An infinite octahedral (1T) layer of CaI₂, with a cell of 8.7 bohr and model ions

The sheet has two axes of 8.7 bohr at 120°, and each cell holds Ca at (0, 0, 0) and I at ±(1/3, 2/3, 3.25), given as two fractions of those axes and a height z in bohr. The atoms are clamped model ions, with Z = 2, r_c = 1.75 for Ca, and Z = 7, r_c = 1 for I. They repel as point charges, and attract an electron by −Z[erf(2r/r_c + 2) + erf(2r/r_c − 2)]/2r. Electrons, N = 16 per cell, move in all of three-dimensional space with kinetic energy p²/2 and repulsion 1/r (atomic units). Bound the ground-state energy per cell, e, in the limit of large periodic supercells. Then do the same for a second geometry (sheet of corner-sharing squares), with N = 16. That sheet has two perpendicular axes of 11.2 bohr, and each cell holds Ca at (0, 0, 0) and I at (1/2, 0, 0), (0, 1/2, 0), given as two fractions of those axes and a height z in bohr.

Bounds are rounded outwards (lower ones down, upper ones up). Gaps, percentages and bounds on energy differences come from the printed numbers.

From below. Replace the repulsion by erf(r/s)/r with s = 1.7, which is smaller and has a positive Fourier transform. Its energy then lies above its tangent at any reference charge (Onsager). Neutralize each ion by Gaussian clouds ∝ exp(−r²/w²), with the charges Ca 2 (w = 3.8); I 7 (w = 1.9). The electrons become independent, and a cloud of charge q adds q erf(r/√(w² + s²))/r to its ion's potential, which makes it short-ranged:

r | 0.5 | 1 | 2 | 3 | 5
Ca | 0.45 | 0.31 | −0.15 | −0.19 | −0.036
I | 2.0 | −0.55 | −0.93 | −0.22 | −0.0078

The constants per cell are −N/(s√π) = −5.310 for the electrons' self-energy, −17.789 for the clouds', and 0.963 from the leftover repulsions Σqq′ erfc(d/√(w² + w′² + s²))/d between sites at distance d. They come from these pairs, at unrounded d:

pair | d | number per cell | energy
Ca–I | 5.983 | 6 | 0.905
I–I | 8.215 | 3 | 0.005
Ca–Ca | 8.700 | 3 | 0.040
I–I | 8.700 | 6 | 0.004
Ca–I | 10.56 | 6 | 0.009
others | – | – | 0.0004

Neumann walls can only lower the levels, so cut space at a centred slab of thickness 17. Outside it the potential exceeds −0.0058, so nothing there lies below the Fermi level, −0.231. Each screened ion's potential is negative from the walls on, so adding its mirror images lowers the potential inside and makes it periodic. Those bands are certified with 2030 cosine and plane waves, where a Schur complement for the others costs 0.018, and on 81 k-points, where concavity in k costs 0.023. With both allowances they sum to at least −5.408, and the occupied ones, with all but the farthest waves' part of that complement, are:

band | near k = 0 | sampled range | electrons | energy
1 | −0.598 | −0.598 to −0.587 | 2 | −1.183
2 | −0.588 | −0.588 to −0.586 | 2 | −1.172
3 | −0.272 | −0.283 to −0.271 | 2 | −0.553
4 | −0.240 | −0.275 to −0.240 | 2 | −0.534
5 | −0.240 | −0.270 to −0.240 | 2 | −0.508
6 | −0.234 | −0.256 to −0.234 | 2 | −0.492
7 | −0.233 | −0.243 to −0.233 | 2 | −0.476
8 | −0.233 | −0.237 to −0.231 | 2 | −0.466
The energies total −5.384. Concavity, the farthest waves and rounding take off another 0.024.

From above. Take Bloch orbitals that vanish on the walls (1909 waves, periodic parts frozen around each of 25 k-points). Confining the electric field to the slab can only raise its energy (Thomson), which bounds the electrostatics by an Ewald sum over mirror images, whose cores only repel. The freezing damps exchange at separation r by no more than a factor 1 − (r/20)², and what lies beyond is negative and dropped.

trial state | kinetic | ions and Hartree ≤ | exchange ≤ | e ≤ | time
unpolarized | 6.790 | −25.683 | −4.482 | −23.37 | 18 s

The lower bound depends on the clouds as follows, each with its own s. The sums list the three constants in the order above, and gaps are relative to the trial state's exchange energy.

clouds | s | constants + bands | e ≥ | gap to −23.37, over 4.482 | time
points (w = 0) | 2.6 | −3.472 − 22.134 + 0.016 − 4.934 | −30.53 | 160% | 13 s
Ca 2 (w = 3.8); I 7 (w = 1.9) | 1.7 | −5.310 − 17.789 + 0.963 − 5.408 | −27.55 | 93% | 13 s

At fixed clouds, s trades two losses, measured here in the best trial state: the dropped repulsion erfc(r/s)/r, mirror images included, and the energy of the density's fluctuations about its mean.

s | dropped repulsion | fluctuations | constants + bands | e ≥
0.77 | 0.414 | 7.60 | −11.723 − 20.197 + 0.740 − 1.096 | −32.28
1.2 | 0.995 | 3.78 | −7.523 − 19.198 + 0.820 − 2.478 | −28.38
1.7 | 1.95 | 2.02 | −5.310 − 17.789 + 0.963 − 5.408 | −27.55
2.1 | 2.87 | 1.34 | −4.299 − 16.604 + 1.123 − 8.233 | −28.02
2.5 | 3.88 | 0.936 | −3.611 − 15.446 + 1.337 − 11.206 | −28.93

The walls can also be moved in. The spreads are the electrons' uncertified rms z.

slab | potential outside ≥ | e ≥ (Neumann) | spread | e ≤ (Dirichlet) | spread
13 | −0.17 | −27.76 | 3.50 | −23.13 | 3.31
15 | −0.034 | −27.57 | 3.42 | −23.33 | 3.39
17 | −0.0058 | −27.55 | 3.39 | −23.37 | 3.42

So −27.55 ≤ e ≤ −23.37, a gap of 0.261 per electron. Per cell it is 93% of the trial exchange energy and 18% of the upper bound's size. Narrowing the slab to 13 costs 0.21 below and 0.24 above. At s = 1.7 the two losses make up 46.7% and 48.3% of the gap, and the band sum's allowances 1.0%, which leaves 4.0% for the rest.

The second sheet. With s = 1.7 and the clouds Ca 2 (w = 3.9); I 7 (w = 1.9), the pair terms include 0.892 from 4 Ca–I at 5.600, 0.011 from 4 I–I at 7.920, 0.004 from 2 Ca–Ca at 11.20 and 0.001 from 8 Ca–I at 12.52. In a slab of 11, the floor outside is −0.031 and the bands fill to −0.207:

band | parity | near k = 0 | sampled range | electrons | energy
1 | even in z | −0.592 | −0.592 to −0.586 | 2 | −1.177
2 | even in z | −0.580 | −0.585 to −0.580 | 2 | −1.166
3 | even in z | −0.287 | −0.307 to −0.287 | 2 | −0.588
4 | even in z | −0.283 | −0.283 to −0.256 | 2 | −0.541
5 | even in z | −0.226 | −0.253 to −0.226 | 2 | −0.481
6 | odd in z | −0.241 | −0.241 to −0.233 | 2 | −0.473
7 | odd in z | −0.225 | −0.232 to −0.225 | 2 | −0.458
8 | even in z | −0.221 | −0.226 to −0.207 | 2 | −0.437
The energies total −5.321. Concavity, the farthest waves and rounding take off another 0.036.

trial state | kinetic | ions and Hartree ≤ | exchange ≤ | e ≤ | time
unpolarized | 6.845 | −25.677 | −4.515 | −23.34 | 25 s

clouds | s | constants + bands | e ≥ | gap to −23.34, over 4.515 | time
points (w = 0) | 2.6 | −3.472 − 22.134 + 0.024 − 4.952 | −30.54 | 159% | 5 s
Ca 2 (w = 3.9); I 7 (w = 1.9) | 1.7 | −5.310 − 17.780 + 0.908 − 5.357 | −27.54 | 93% | 5 s

s | dropped repulsion | fluctuations | constants + bands | e ≥
0.77 | 0.417 | 7.57 | −11.723 − 20.186 + 0.728 − 1.243 | −32.43
1.2 | 1.00 | 3.76 | −7.523 − 19.188 + 0.793 − 2.454 | −28.38
1.7 | 1.96 | 2.00 | −5.310 − 17.780 + 0.908 − 5.357 | −27.54
2.1 | 2.88 | 1.32 | −4.299 − 16.595 + 1.036 − 8.163 | −28.03
2.5 | 3.88 | 0.917 | −3.611 − 15.438 + 1.204 − 11.098 | −28.95

slab | potential outside ≥ | e ≥ (Neumann) | spread | e ≤ (Dirichlet) | spread
7 | −0.35 | −28.82 | some at the floor | −22.91 | 1.27
9 | −0.100 | −27.60 | 1.41 | −23.27 | 1.39
11 | −0.031 | −27.54 | 1.39 | −23.34 | 1.45

So −27.54 ≤ e ≤ −23.34, a gap of 0.263 per electron. Per formula unit, the second energy minus the first lies between −4.17 and 4.21, though the upper bounds alone differ by 0.03.